N-representability conditions along a potential curve: starting from 5 electrons in 5 orbitals of the radical cation of cyanoacetylene

We compare three geometries.
A. C₃HN⁺, the radical cation of cyanoacetylene (SMILES C#CC#N, with its heavy atoms numbered from the left). It lies along z. Bond lengths in Å: C1–C2 1.22; C2–C3 1.35.
B. C₃HN⁺, the radical cation of cyanoacetylene, with its C2–C3 bond stretched from 1.35 to 1.85 Å. It lies along z. Bond lengths in Å: C1–C2 1.23.
C. C₃HN⁺, the radical cation of cyanoacetylene, with its C2–C3 bond stretched from 1.35 to 3.25 Å. It lies along z. Bond lengths in Å: C1–C2 1.22.

We keep 5 electrons in 5 localized ROHF/6-31G orbitals of the doublet, and freeze the other 20. Filled in the mean field: 1 = σ(C2–C3), 2 = πx(C1–C2). Half filled: 3 = πy(C1–C2). Empty: 4 = σ*(C2–C3), 5 = πx*(C1–C2).

H = Σ h_pq E_pq + ½ Σ (pq|rs)(E_pq E_rs − δ_qr E_ps), where E_pq = a_p†a_q + b_p†b_q, and a and b annihilate up and down electrons. Our bounds are for this finite model, defined by these rounded integrals, with h_pq = h_qp, (pq|rs) = (qp|rs) = (rs|pq) and all others zero. All energies are in millihartree. H leaves out the nuclear repulsion and the frozen electrons' energy, which change with the geometry, so only the gaps can be compared between geometries. Each integral is given at A/B/C.
h11 = −3125/−2639/−2215, h22 = −2442/−2403/−2268, h33 = −2283/−2390/−2266, h44 = −1859/−2054/−1347, h55 = −2089/−2085/−1984, h14 = −187/−277/−358, h25 = 248/214/177
(11|11) = 742/597/497, (11|22) = 399/356/344, (11|33) = 356/353/342, (11|44) = 714/593/356, (11|55) = 406/375/383, (22|22) = 486/492/486, (22|33) = 416/450/448, (22|44) = 407/345/203, (22|55) = 489/493/488, (33|33) = 429/487/489, (33|44) = 367/342/202, (33|55) = 423/454/453, (44|44) = 737/639/549, (44|55) = 416/364/219, (55|55) = 512/513/513
(12|12) = 27/21/26, (13|13) = 12/19/25, (14|14) = 157/168/124, (15|15) = 28/29/43, (23|23) = 17/20/20, (24|24) = 18/14/5, (25|25) = 145/150/147, (34|34) = 13/14/5, (35|35) = 13/15/15, (45|45) = 26/23/10
(11|14) = 1/22/94, (11|25) = −134/−116/−114, (22|14) = 77/94/94, (22|25) = −14/−4/9, (33|14) = 54/92/93, (33|25) = 10/−1/11, (44|14) = −8/−26/−103, (44|25) = −135/−112/−50, (55|14) = 82/102/109, (55|25) = 3/−1/−11
(12|15) = −26/−23/−32, (12|24) = 18/16/11, (12|45) = −24/−20/−15, (13|34) = 11/16/11, (14|25) = −40/−44/−42, (15|24) = −20/−19/−13, (15|45) = 26/25/20, (23|35) = 2/0/1, (24|45) = −20/−17/−6

We want one set of conditions that bounds the energy E of the lowest doublet well at all three geometries. Which are needed where? The variational 2-RDM (two-electron reduced density matrix) lower bound, or bootstrap, is a semidefinite program. Its unknowns are the one- and two-body moments (expectation values), and it minimizes ⟨H⟩ under conditions that the true state meets. The moments that it finds, the minimizer, need not be those of any state. They can be taken real, and averaged over spin rotations and the changes of orbitals' signs that leave H unchanged. For an open shell, averaging over rotations makes the program smaller but the bound weaker. We start with the sum rules ⟨N⟩ = 5, ⟨E_pq N⟩ = 5⟨E_pq⟩ and ⟨S²⟩ = ¾, and with ⟨O†O⟩ ≥ 0 for every O that removes two electrons (the P condition), adds two (Q) or moves one (G). At each step we try further conditions, going on to larger ones, up to a limit, if none gains much. We shortlist them by their results, and from that list keep the cheapest that lowers the largest gap at least nine tenths as much as the best.

For orbital 1, say, α1 = a1†a1, β1 = b1†b1, α1′ = 1 − α1, n1 = E11, m1 = 2 − n1, q1 = n1 − 1, S1 is its spin, and z1, s1 and d1 project on zero, single and double occupation. Numbers are computed in floating point unless they are called proved. Proved bounds are rounded outwards. Unproved energies and gains can be off by 1 in their last digit, as we round them so that they add up. Working uses the printed numbers, an expectation value given without working uses the unrounded moments, and a 0 may be a small number rounded.

The upper bounds come from trial states. Their main configurations are given as the number of electrons in each orbital, with their weights rounded down.
At A, the lowest doublet eigenvector is at −9170.575, with 22100 96.3%, 20102 3.1%, 02120 0.34%, 11111 0.14%.
At B, the lowest doublet eigenvector is at −8495.373, with 22100 93.6%, 20102 3.5%, 02120 1.8%, 11111 0.49%, 12110 0.25%, 00122 0.08%.
At C, the lowest doublet eigenvector is at −7444.883, with 22100 92.0%, 20102 3.3%, 02120 2.0%, 12110 1.4%, 11111 0.83%, 02102 0.09%.

Step 1. P, Q and G leave gaps of 1.819, 4.444 and 7.381.

We look at A. We show a few of the moments, rounded, in units of 10⁻⁴. We mostly pick ones that differ a lot from the trial state's, or that a test below depends on.
moment | meaning | trial state | minimizer
s3 | πy(C1–C2) singly occupied | 10000 | 9967
z2 | πx(C1–C2) empty | 313 | 328
S1·S3 | spin correlation of σ(C2–C3) and πy(C1–C2) | −1 | −63
S2·S3 | spin correlation of πx(C1–C2) and πy(C1–C2) | 0 | 134
S3·S5 | spin correlation of πy(C1–C2) and πx*(C1–C2) | 0 | −75
E41² | a pair from σ(C2–C3) to σ*(C2–C3) | −1198 | −1292
E51² | a pair from σ(C2–C3) to πx*(C1–C2) | −211 | −453
Against the trial state, the minimizer changes the terms of H that move no electrons by +1.70. Among the others, it saves most on moving a pair from σ(C2–C3) to σ*(C2–C3) (−1.49), then a pair from σ(C2–C3) to πx*(C1–C2) (−0.68), then an electron from σ(C2–C3) to σ*(C2–C3) (−0.63).

To find the numbered tests, we scan thousands of simple inequalities at the minimizer, and pick a few that it breaks, favouring short ones with a large estimated gain.

(1) X = β2′ + β3 − α2′ takes integer values, so X(X − 1) ≥ 0.
⟨½X(X − 1)⟩ = ⟨α2′ − α2′β2′ − α2′β3 + β2′β3⟩ = 339 − 328 − 224 + 134 = −79, which is impossible. The trial state gives 8.

We look at B.
moment | meaning | trial state | minimizer
s3 | πy(C1–C2) singly occupied | 10000 | 9759
z2 | πx(C1–C2) empty | 369 | 435
S2·S3 | spin correlation of πx(C1–C2) and πy(C1–C2) | 1 | 187
E41 | an electron from σ(C2–C3) to σ*(C2–C3) | −181 | −160
E41E52 | electrons from σ(C2–C3) to σ*(C2–C3) and from πx(C1–C2) to πx*(C1–C2) | 733 | 1163
Against the trial state, the minimizer changes the terms of H that move no electrons by +5.00. Among the others, it saves most on moving two electrons from σ(C2–C3) and πx(C1–C2) to σ*(C2–C3) and πx*(C1–C2) (−3.50), then an electron from σ(C2–C3) to σ*(C2–C3) (−2.25), then a pair from σ(C2–C3) to σ*(C2–C3) (−1.77).

(2) The spin of πy(C1–C2) can couple to πx(C1–C2) only while that holds one electron, and S2·S3 is −¾ in a singlet and ¼ in a triplet. So S2·S3 ≤ ¼ s2.
⟨¼ s2 − S2·S3⟩ = ¼(163) − 187 ≈ −146, which is impossible. The trial state gives 11.8.

We look at C.
moment | meaning | trial state | minimizer
d5 | πx*(C1–C2) doubly occupied | 356 | 423
q3 | excess electrons in πy(C1–C2) | 0 | 488
s3 | πy(C1–C2) singly occupied | 10000 | 9499
S3·S5 | spin correlation of πy(C1–C2) and πx*(C1–C2) | 7 | 187
E41E52 | electrons from σ(C2–C3) to σ*(C2–C3) and from πx(C1–C2) to πx*(C1–C2) | 1170 | 1800
Against the trial state, the minimizer changes the terms of H that move no electrons by +8.73. Among the others, it saves most on moving two electrons from σ(C2–C3) and πx(C1–C2) to σ*(C2–C3) and πx*(C1–C2) (−5.07), then an electron from σ(C2–C3) to σ*(C2–C3) (−3.30), then a pair from σ(C2–C3) to πx*(C1–C2) (−3.06).

(3) W = S4·S5 − S3·S5 vanishes unless πx*(C1–C2) has an unpaired electron. If only orbital 4 has one too, W ≥ −¾, and if only 3 has, W ≥ −¼. If both have, W is 0 in the quartet and ±½√3 in the doublets. So, rounding down, W ≥ −⅞ s5.
⟨⅞ s5 + S4·S5 − S3·S5⟩ = ⅞(50) + (−49) − 187 ≈ −192, which is impossible. The trial state gives 18.

(4) The spin of πx*(C1–C2) can't pair fully with πx(C1–C2) and σ*(C2–C3) at once. They have spin j ≤ 1, and its product with a spin ½ is at least −(j + 1)/2. So S5·(S2 + S4) ≥ −s5.
⟨s5 + S2·S5 + S4·S5⟩ = 50 + (−46) + (−49) = −45, which is impossible. The trial state gives 10.7.

Erdahl's T1 condition is ⟨O†O + OO†⟩ ≥ 0 for any sum O of products of three annihilators. The three-body terms cancel. T2 is like T1, but for products of a creator followed by two annihilators. Braces limit O to some orbitals. Three sets in braces give the orbitals for each of O's three factors. Doublet or quartet limits O to that spin. We can ask that a few orbitals have a positive reduced density matrix, with only the electron numbers and spins that the other orbitals can complete. Its higher moments are new unknowns, shared with any other condition on those orbitals.
A condition's cost is its number of Lagrange multipliers: one for an equation or inequality, and r(r + 1)/2 for each spin block with r rows, which makes 1000 for P, Q and G. Its gain is the rise in the bound when we add it and solve again.
To search for good orbitals for a type of condition, we estimate the gains of many choices at one geometry, solve with up to three of the most promising, and list the best at that geometry. Other candidates may just take the orbitals of a numbered test. In all we solve with 19 conditions, and list 11.
condition | cost | gain at A | gain at B | gain at C | largest gap
(1) alone | 1 | 0.024 | 0.023 | 0.000 | 7.381
(2) alone | 1 | 0.030 | 0.090 | 0.232 | 7.149
T1 on {2}{3}{2,5} | 7 | 0.057 | 0.258 | 1.328 | 6.053
T2 on {3}†{1,4}{1,4} | 11 | 0.090 | 0.357 | 0.599 | 6.782
T2 on {2,5}†{3}{5} | 13 | 0.051 | 0.001 | 0.403 | 6.978
(1) for every choice of orbitals | 20 | 0.027 | 0.024 | 0.302 | 7.079
quartet T2 on {4,5}†{1,5}{2,5} | 21 | 0.023 | 0.642 | 0.731 | 6.650
T1 on {2,3,5} | 37 | 0.114 | 0.274 | 1.345 | 6.036
quartet T2 on {1,2,5} | 45 | 0.053 | 0.332 | 1.270 | 6.111
density matrix of {2,4,5} | 103 | 0.123 | 0.765 | 2.060 | 5.321
density matrix of {3,4,5} | 103 | 0.048 | 0.195 | 0.470 | 6.911
We keep the density matrix of {2,4,5}, and the gaps become 1.696, 3.679 and 5.321.

Step 2. The largest gap is at C.
moment | meaning | trial state | minimizer
d4 | σ*(C2–C3) doubly occupied | 219 | 277
S2·S3 | spin correlation of πx(C1–C2) and πy(C1–C2) | −1 | 192
S3·S4 | spin correlation of πy(C1–C2) and σ*(C2–C3) | −88 | −529
E41 | an electron from σ(C2–C3) to σ*(C2–C3) | −1194 | −1226
E41E52 | electrons from σ(C2–C3) to σ*(C2–C3) and from πx(C1–C2) to πx*(C1–C2) | 1170 | 1710

(5) The spin of σ*(C2–C3) can't pair fully with σ(C2–C3) and πy(C1–C2) at once. They have spin j ≤ 1. So S4·(S1 + S3) ≥ −s4.
⟨s4 + S1·S4 + S3·S4⟩ = 199 + (−113) + (−529) = −443, which is impossible. The trial state gives 58.

(6) Let T = S3 + S4 + S5, the spin of πy(C1–C2), σ*(C2–C3) and πx*(C1–C2), and X = s3 − s4 − s5. If just 3 is singly occupied, X = 1 and a spin is left over, so T² ≥ ¾. Otherwise X ≤ 0. So T² ≥ ¾X.
⟨T² − ¾X⟩ = ⟨(3/2) s4 + (3/2) s5 + 2 S3·S4 + 2 S3·S5 + 2 S4·S5⟩ = (3/2)(199) + (3/2)(88) + 2(−529) + 2(190) + 2(−41) = −329.5, which is impossible. The trial state gives 208.

We solve with 12 conditions, and list 8.
condition | cost | gain at A | gain at B | gain at C | largest gap
(5) alone | 1 | 0.000 | 0.040 | 0.646 | 4.675
T1 on {2}{3}{5} | 4 | 0.033 | 0.094 | 0.808 | 4.513
(6) for every choice of orbitals | 30 | 0.029 | 0.088 | 0.201 | 5.120
T1 on {2,3,5} | 37 | 0.181 | 0.115 | 0.817 | 4.504
T1 on {1,3,4} | 37 | 0.097 | 0.483 | 0.937 | 4.384
quartet T2 on {1,3,4} | 45 | 0.116 | 0.400 | 0.754 | 4.567
T2 on {1,4}†{3}{1,4} | 46 | 0.175 | 0.691 | 1.155 | 4.166
density matrix of {1,3,4} | 103 | 0.209 | 0.771 | 1.762 | 3.559
We keep the density matrix of {1,3,4}, and the gaps become 1.487, 2.908 and 3.559.

Step 3. The largest gap is at C.
moment | meaning | trial state | minimizer
z1 | σ(C2–C3) empty | 229 | 264
S2·S3 | spin correlation of πx(C1–C2) and πy(C1–C2) | −1 | 181
S3·S5 | spin correlation of πy(C1–C2) and πx*(C1–C2) | 7 | −90
E41E52 | electrons from σ(C2–C3) to σ*(C2–C3) and from πx(C1–C2) to πx*(C1–C2) | 1170 | 1481
E51E12 | electrons from σ(C2–C3) to πx*(C1–C2) and from πx(C1–C2) to σ(C2–C3) | 35 | 113

(7) This tests the amplitude for moving an electron from πx(C1–C2) to πx*(C1–C2) with the T2 operators u = b5†a2a5, v = b1†a1a2 and w = b1†a1a5, writing (u,v) for ⟨u†v + vu†⟩.
(u,u) = ⟨α2α5β5′ + α2′α5′β5⟩ = ⟨α5 − α2′α5 + α2′β5 − α5β5⟩ = 447 − 415 + 399 − 386 = 45
(v,v) = ⟨α1β1′α2 + α1′β1α2′⟩ = ⟨β1′ − α1′β1′ + α1′α2′ − β1′α2′⟩ = 383 − 264 + 75 − 117 = 77
(w,w) = ⟨α1β1′α5 + α1′β1α5′⟩ = ⟨α1′ − α1′β1′ − α1′α5 + β1′α5⟩ = 383 − 264 − 76 + 103 = 146
(u,v) = ⟨a1†b5†b1a5⟩ = −27
(u,w) = ⟨−a1†b5†b1a2⟩ = −70
(v,w) = ⟨−a5†a2α1′ + a5†a2β1′⟩ = −(−13) + (−83) = −70
For O = 3u + 2v + 2w, (O,O) = 9(45) + 4(77) + 4(146) + 12(−27) + 12(−70) + 8(−70) = −427, which is impossible. The trial state gives 259. Mixing in 427/686 ≈ 62% of the trial state would repair it, so alone it can close at most that much of the gap.

(8) X = β3 + β5 − α2′ takes integer values, so X(X − 1) ≥ 0.
⟨½X(X − 1)⟩ = ⟨α2′ − α2′β3 − α2′β5 + β3β5⟩ = 469 − 347 − 399 + 216 = −61, which is impossible. The trial state gives 40. So alone it can close at most 61/101 ≈ 60% of the gap.

We solve with 27 conditions, and list 12. From a long list like this one we also drop some at random, but never the best of all at that geometry.
condition | cost | gain at A | gain at B | gain at C | largest gap
(8) alone | 1 | 0.013 | 0.128 | 0.098 | 3.461
(7) alone | 1 | 0.000 | 0.005 | 0.217 | 3.342
quartet T2 on {1,2} | 3 | 0.017 | 0.000 | 0.000 | 3.559
T1 on {3}{2,5}{2,5} | 11 | 0.203 | 0.230 | 0.278 | 3.281
T2 on {2,5}†{4}{1,4} | 24 | 0.114 | 0.444 | 0.406 | 3.153
T1 on {2,3,5} | 37 | 0.209 | 0.247 | 0.321 | 3.238
quartet T2 on {1,5}†{1,4,5}{2,4,5} | 78 | 0.167 | 0.446 | 0.425 | 3.134
density matrix of {1,2,5} | 103 | 0.070 | 0.182 | 0.606 | 2.953
density matrix of {2,3,5} | 103 | 0.233 | 0.311 | 0.420 | 3.139
T1 on {1,2}{1,5}{3,4} | 126 | 0.115 | 0.414 | 0.873 | 2.686
T2 on {1,4}†{1,4}{2,5} | 172 | 0.694 | 0.932 | 0.761 | 2.798
T1 on {1,2,4,5} | 220 | 0.986 | 1.852 | 1.668 | 1.891
We keep T1 on {1,2,4,5}, and the gaps become 0.501, 1.056 and 1.891.

Step 4. The largest gap is at C.
moment | meaning | trial state | minimizer
s3 | πy(C1–C2) singly occupied | 10000 | 9832
m2n5 | holes in πx(C1–C2) times electrons in πx*(C1–C2) | 1480 | 1550
m2q3 | holes in πx(C1–C2) times excess electrons in πy(C1–C2) | 0 | 139
S2·S3 | spin correlation of πx(C1–C2) and πy(C1–C2) | −1 | 184
E51E42 | electrons from σ(C2–C3) to πx*(C1–C2) and from πx(C1–C2) to σ*(C2–C3) | 552 | 712

(9) This tests the spins and occupations of πx(C1–C2), πy(C1–C2) and πx*(C1–C2) with the T2 operators u = a3†a2a5 and v = b3†b2a5.
(u,u) = ⟨α2α3′α5 + α2′α3α5′⟩ = ⟨α5 + α2′α3 − α2′α5 − α3α5⟩ = 425 + 194 − 396 − 196 = 27
(v,v) = ⟨β2β3′α5 + β2′β3α5′⟩ = ⟨α5 + β2′β3 − β2′α5 − β3α5⟩ = 425 + 194 − 379 − 241 = −1, which is already impossible
(u,v) = ⟨a2†b3†b2a3⟩ = −123
For O = u + v, (O,O) = 27 + (−1) + 2(−123) = −220, which is impossible. The trial state gives 59.

(10) X = β3 + β4 + β5 − α1′ − α2′ takes integer values, so X(X − 1) ≥ 0.
⟨½X(X − 1)⟩ = ⟨α1′ + α2′ + α1′α2′ − α1′β3 − α1′β4 − α1′β5 − α2′β3 − α2′β4 − α2′β5 + β3β4 + β3β5 + β4β5⟩ = 381 + 442 + 36 − 234 − 269 − 63 − 317 − 54 − 379 + 152 + 196 + 19 = −90, which is impossible. The trial state gives 31. So alone it can close at most 90/121 ≈ 74% of the gap.

We solve with 19 conditions, and list 10.
condition | cost | gain at A | gain at B | gain at C | largest gap
(10) alone | 1 | 0.033 | 0.120 | 0.154 | 1.737
T1 on {2}{3}{5} | 4 | 0.116 | 0.266 | 0.524 | 1.367
T1 on {2,3,5} | 37 | 0.188 | 0.286 | 0.554 | 1.337
(9) for every choice of orbitals | 60 | 0.024 | 0.091 | 0.116 | 1.775
density matrix of {2,3,5} | 103 | 0.189 | 0.336 | 0.564 | 1.327
T1 on {3}{1,2,5}{2,4,5} | 126 | 0.255 | 0.316 | 0.653 | 1.238
T1 on {1,2,3,5} | 220 | 0.189 | 0.286 | 0.555 | 1.336
quartet T2 on {1,2,4,5} | 300 | 0.169 | 0.140 | 0.200 | 1.691
density matrix of {1,2,3,5} | 750 | 0.323 | 0.479 | 0.971 | 0.920
quartet T2 on {1,3,4,5}†{1,3,4,5}{2,3,4,5} | 820 | 0.276 | 0.272 | 0.423 | 1.468
We keep the density matrix of {1,2,3,5}, and the gaps become 0.178, 0.577 and 0.920.

Step 5. The largest gap is at C. The unit is now 10⁻⁵.
moment | meaning | trial state | minimizer
d5 | πx*(C1–C2) doubly occupied | 3561 | 3607
q3 | excess electrons in πy(C1–C2) | 0 | 388
s3 | πy(C1–C2) singly occupied | 100000 | 99609
E41 | an electron from σ(C2–C3) to σ*(C2–C3) | −11936 | −11825
E52m1 | an electron from πx(C1–C2) to πx*(C1–C2), times holes in σ(C2–C3) | −1389 | −1823

(11) This tests the amplitude for moving two electrons from πx(C1–C2) and σ*(C2–C3) to σ(C2–C3) and πx*(C1–C2) with the T2 operators u = b5†a1a5, v = b5†a2a4 and w = b2†a1a5.
(u,u) = ⟨α1α5β5′ + α1′α5′β5⟩ = ⟨α5 − α1′α5 + α1′β5 − α5β5⟩ = 4112 − 459 + 544 − 3607 = 590
(v,v) = ⟨α2α4β5′ + α2′α4′β5⟩ = ⟨α4 − α2′α4 + α2′β5 − α4β5⟩ = 3539 − 399 + 3672 − 591 = 6221
(w,w) = ⟨α1β2′α5 + α1′β2α5′⟩ = ⟨α1′ − α1′β2′ − α1′α5 + β2′α5⟩ = 3671 − 681 − 459 + 3672 = 6203
(u,v) = ⟨a1†a5†a4a2⟩ = 1603
(u,w) = ⟨b5†b2α1′ − b5†b2α5⟩ = −666 − 474 = −1140
(v,w) = 0
For O = 16u − 4v + 3w, (O,O) = 256(590) + 16(6221) + 9(6203) − 128(1603) + 96(−1140) − 24(0) = −8221, which is impossible. The trial state gives 10817. So alone it can close at most 8221/19038 ≈ 43% of the gap.

We solve with 15 conditions, and list 9.
condition | cost | gain at A | gain at B | gain at C | largest gap
(11) alone | 1 | 0.000 | 0.000 | 0.020 | 0.900
(11) with any coefficients | 6 | 0.000 | 0.000 | 0.020 | 0.900
T1 on {1,2,3,4} | 220 | 0.000 | 0.000 | 0.000 | 0.920
quartet T2 on {1,2,4,5} | 300 | 0.005 | 0.039 | 0.069 | 0.851
T2 on {1,4,5}†{1,3}{3,4,5} | 681 | 0.048 | 0.069 | 0.022 | 0.898
density matrix of {1,2,4,5} | 750 | 0.101 | 0.268 | 0.502 | 0.418
quartet T2 on {1,3,4,5}†{1,3,4,5}{2,3,4,5} | 820 | 0.066 | 0.060 | 0.098 | 0.822
all of T1 | 875 | 0.051 | 0.050 | 0.048 | 0.872
quartet T2 | 1275 | 0.082 | 0.106 | 0.138 | 0.782
We keep the density matrix of {1,2,4,5}, and the gaps become 0.077, 0.309 and 0.418.

T2′ extends T2 by letting each of its two squares add its own single annihilators, on any of the same orbitals, to O.
The non-parallelity error, the largest gap less the smallest, has gone from 5.562 to 0.341. For comparison, P, Q and G would leave 0.203, 0.941 and 1.690 with all of T1 at a cost of 875, or 0.005, 0.045 and 0.121 with all of T2′ at a cost of 10455.

For the member of the multiplet with Sz = S, which S₊ annihilates, instead of the average over rotations, P, Q and G alone would cost 2795 and leave an energy gap of 1.347 at A, 2.921 at B and 3.715 at C.

For the conditions that we kept, the Lagrange multipliers write H as a constant plus terms with nonnegative expectation values (a sum-of-squares certificate, too long to print). Rounding them and the trial states, checking in exact arithmetic and rounding the result outwards proves −9170.653 ≤ E(A) ≤ −9170.575, −8495.683 ≤ E(B) ≤ −8495.373 and −7445.302 ≤ E(C) ≤ −7444.883.
Evaluating the certificate in the trial state shows where the remaining gap at C is, rounded so as to add up: 0.344 in G, 0.003 in the density matrix of {2,4,5}, 0.049 in the density matrix of {1,2,3,5} and 0.022 in the density matrix of {1,2,4,5}. The other conditions have under 0.001 each.